Moment hierarchy for the spin-1/2 XXZ model on the square-kagome lattice, J = (1, 1), Δ = 2

Spins 1/2 with Pauli matrices X, Y, Z sit on the infinite square-kagome lattice (corner-sharing triangles around squares and octagons). Its 2D cell has six sites (A1, A2, B1 to B4), and B2(0,1) is B2 shifted by (0,1) cells. Each cell's twelve bonds form two symmetry classes:
class 1, J₁ = 1: A1–B1, A1–B2(0,1), A1–B3, A1–B4(0,1), A2–B1(−1,0), A2–B2(−1,0), A2–B3, A2–B4 (making a connected net)
class 2, J₂ = 1: B1–B2, B1–B3, B2–B4, B3–B4 (making squares)
H = Σ J (XᵢXⱼ + YᵢYⱼ + Δ ZᵢZⱼ) counts each bond once, with Δ = 2. Bound the ground-state energy per site, e.

Bounds and proved ranges are rounded outwards (lower ends down, upper ends up). Gaps and percentages come from the printed numbers.

Let t₁, t₂ be the means of ⟨XX + YY⟩ over each class and z₁, z₂ those of ⟨ZZ⟩ over each class. Then e = (4/3)t₁ + (2/3)t₂ + (8/3)z₁ + (4/3)z₂. Averaged over spin rotations about z, a bond has ⟨XX⟩ = ⟨YY⟩ = t/2. Squares give a first bound. Products are symmetrized, so that anticommuting strings cancel, and a string outside H is bounded by ±1.
Call A1 site 0 and B1, B3, B2(0,1), B4(0,1) sites 1 to 4, with T₁ = X₀X₁+X₀X₂+X₀X₃+X₀X₄+Y₀Y₁+Y₀Y₂+Y₀Y₃+Y₀Y₄ and T₂ = Z₀Z₁+Z₀Z₂+Z₀Z₃+Z₀Z₄. For V = 4.8 + 0.6 T₁ + T₂,
  0 ≤ V² = 23.04 + 5.76 T₁ + 9.6 T₂ + 0.36 T₁² + 1.2 T₁T₂ + T₂².
On average T₁ = 4t₁, T₂ = 4z₁, T₁² ≤ 24 + 4t₂ − 8z₁, T₁T₂ = −4t₁ and T₂² ≤ 12 + 4z₂, so 18.24 t₁ + 1.44 t₂ + 35.52 z₁ + 4z₂ ≥ −43.68.
Call B1 site 0 and A1, A2(1,0), B2, B3 sites 1 to 4, with T₁ = X₀X₁+X₀X₂+Y₀Y₁+Y₀Y₂, T₂ = X₀X₃+X₀X₄+Y₀Y₃+Y₀Y₄, T₃ = Z₀Z₁+Z₀Z₂ and T₄ = Z₀Z₃+Z₀Z₄. For V = 4.8 + 0.6 T₁ + 0.6 T₂ + T₃ + T₄,
  0 ≤ V² = 23.04 + 5.76 T₁ + 5.76 T₂ + 9.6 T₃ + 9.6 T₄ + 0.36 T₁² + 0.72 T₁T₂ + 1.2 T₁T₃ + 1.2 T₁T₄ + 0.36 T₂² + 1.2 T₂T₃ + 1.2 T₂T₄ + T₃² + 2T₃T₄ + T₄².
On average T₁ = 2t₁, T₂ = 2t₂, T₃ = 2z₁, T₄ = 2z₂, T₁² ≤ 8 − 4z₁, T₁T₂ ≤ 4 + 2t₁, T₁T₃ = −2t₁, T₁T₄ = 0, T₂² ≤ 8 − 4z₂, T₂T₃ = 0, T₂T₄ = −2t₂, T₃² ≤ 4, T₃T₄ ≤ 2 + 2z₁ and T₄² ≤ 4, so 10.56 t₁ + 9.12 t₂ + 21.76 z₁ + 17.76 z₂ ≥ −43.68.
Multiplying by 0.03374 and 0.06748 and adding gives e ≥ −4.42129 + R, with the remainder R = 0.00533 t₁ + 0.00267 t₂ − 0.00015 z₁ − 0.00008 z₂ (rounded away from zero). Since t₁ ≥ −2, t₂ ≥ −2, z₁ ≤ 1 and z₂ ≤ 1, R ≥ −0.01623. So e ≥ −4.4376.

Any state bounds e from above. These repeat a unit along the given cell vectors, perhaps with commuting or disjoint gates on top, so that interval arithmetic can evaluate them on the infinite lattice.
optimized unit | repeated by | e ≤
six unentangled spins | (1,0) (0,1) | −1.5555
six spins with 12 commuting gates exp(−iθSᶻSᶻ), one a bond, in local axes | (1,0) (0,1) | −2.0498
one 12-site cluster | (1,1) (1,−1) | −2.2695
one 12-site cluster joined by two 4-site gates | (1,1) (1,−1) | −2.2988

The matrix ⟨P†Q⟩ over any list of operators is positive semidefinite in every state. A ground state averaged over symmetries keeps its energy, so entries can be equated under translations and 8 point operations, and many vanish or coincide by spin symmetries and time reversal. Optimizing over the remaining entries, or moments, is a semidefinite program, whose dual certificate is verified in interval arithmetic. Lists are centred on A1 and B1, with 1 included, and reach is the sum of an operator's sites' distances from the centre, in bonds. For example, with A1, B1, B3, B2(0,1) as sites 0 to 3, the matrix's real part includes
P \ Q | X₀ | X₁ | X₂ | iZ₀Y₂ | iZ₀Y₃
X₀ | 1 | (1/2)t₁ | (1/2)t₁ | (1/2)t₁ | (1/2)t₁
X₁ | (1/2)t₁ | 1 | (1/2)t₂ | 0 | 0
X₂ | (1/2)t₁ | (1/2)t₂ | 1 | −z₁ | 0
iZ₀Y₂ | (1/2)t₁ | 0 | −z₁ | 1 | ⟨Y₂Y₃⟩
iZ₀Y₃ | (1/2)t₁ | 0 | 0 | ⟨Y₂Y₃⟩ | 1

rung | operators added (how many at each centre) | moments | e ≥ | relative gap to −2.2988 | uncertified t₁, t₂, z₁, z₂ | seconds
1 | X, Y, Z to reach 1 (15+15); H's own bond strings to reach 1 (12+12) | 14 | −2.9927 | 30% | −0.68, −0.68, −0.41, −0.41 | <0.1
2 | X, Y, Z to reach 3 (69+72); H's own bond strings to reach 4 (60+54) | 296 | −2.6667 | 16% | −0.70, −0.60, −0.35, −0.30 | 0.1
3 | other Pauli strings on bonds to reach 4 (120+108) | 544 | −2.6667 | 16% | −0.68, −0.64, −0.34, −0.32 | 0.3
4 | products of spins two steps apart to reach 2 (108+99) | 1088 | −2.6334 | 15% | −0.66, −0.65, −0.33, −0.33 | 1
5 | three-spin products to reach 2 (162+162) | 1349 | −2.5544 | 11% | −0.63, −0.61, −0.33, −0.32 | 2
6 | other Pauli strings on bonds to reach 6 (216+228); products of spins two steps apart to reach 3 (180+189); three-spin products to reach 4 (594+621) | 6831 | −2.5093 | 9.2% | −0.61, −0.61, −0.32, −0.32 | 70
Three-spin products live on connected triples.

Starting from rung 5's −2.5544, each group of operators is either dropped or extended by one shell, and the extensions' gains were used to choose rung 6:
operators | e ≥ if dropped | next reach (how many) | moments | e ≥ if extended
X, Y, Z | −2.5642 | 4 (123+123) | 2088 | −2.5529
H's own bond strings | −2.5556 | 5 (96+90) | 1778 | −2.5502
other Pauli strings on bonds | −2.5690 | 5 (192+180) | 1866 | −2.5414
products of spins two steps apart | −2.5631 | 3 (180+189) | 1959 | −2.5390
three-spin products | −2.6334 | 3 (378+378) | 1673 | −2.5363
Dropping three-spin products costs most, 0.079 or 31% of that rung's gap. Of the extensions that were run, that of three-spin products gains most, 0.0181 or 7.1% of that rung's gap.

Rung 6 raises the −4.4376 worked out above to −2.5093, with a separate certificate that isn't printed. So −2.5093 ≤ e ≤ −2.2988, which is 0.7433 to 0.9538 below the unentangled state's −1.5555. Diagonalizing 12 sites with periods (1,1) (1,−1) gives an uncertified −2.4343. Minimizing and maximizing a mean under rung 5 and e ≤ −2.2988 bounds it too.
symmetry-averaged mean | rung 6, uncertified | best trial state | proved range
t₁ | −0.610 | −0.470 | −0.915 to −0.207
t₂ | −0.609 | −0.683 | −1.179 to 0.268
z₁ | −0.322 | −0.238 | not run
z₂ | −0.323 | −0.437 | −0.724 to 0.213
XX on A1–B2 (2 steps) | 0.062 | not run | −0.287 to 0.317
XX on A1–A2 (2 steps) | −0.004 | not run | −0.415 to 0.514
XX on A1–B1(−1,0) (3 steps) | 0.009 | not run | −0.510 to 0.471
XX on A1–A1(0,1) (3 steps) | −0.056 | not run | not run
XX on A1–A1(1,0) (4 steps) | 0.029 | not run | not run

At other values of Δ, rung 5 and a state with commuting gates, its repeating unit and angles chosen afresh for each row, give these bounds, beside the rung's uncertified means:
Δ | e ≥ | e ≤ | relative gap | t₁ | t₂ | z₁ | z₂ | XX on A1–B2
0.5 | −1.5948 | −1.2829 | 24% | −0.65 | −0.63 | −0.32 | −0.30 | 0.07
1 | −1.9101 | −1.5076 | 27% | −0.64 | −0.62 | −0.32 | −0.31 | 0.07
1.5 | −2.2306 | −1.7735 | 26% | −0.64 | −0.62 | −0.33 | −0.32 | 0.06
2.5 | −2.8805 | −2.3490 | 23% | −0.63 | −0.61 | −0.33 | −0.32 | 0.06
3 | −3.2080 | −2.6518 | 21% | −0.63 | −0.61 | −0.33 | −0.32 | 0.06
4 | −3.8662 | −3.2704 | 18% | −0.62 | −0.60 | −0.33 | −0.33 | 0.05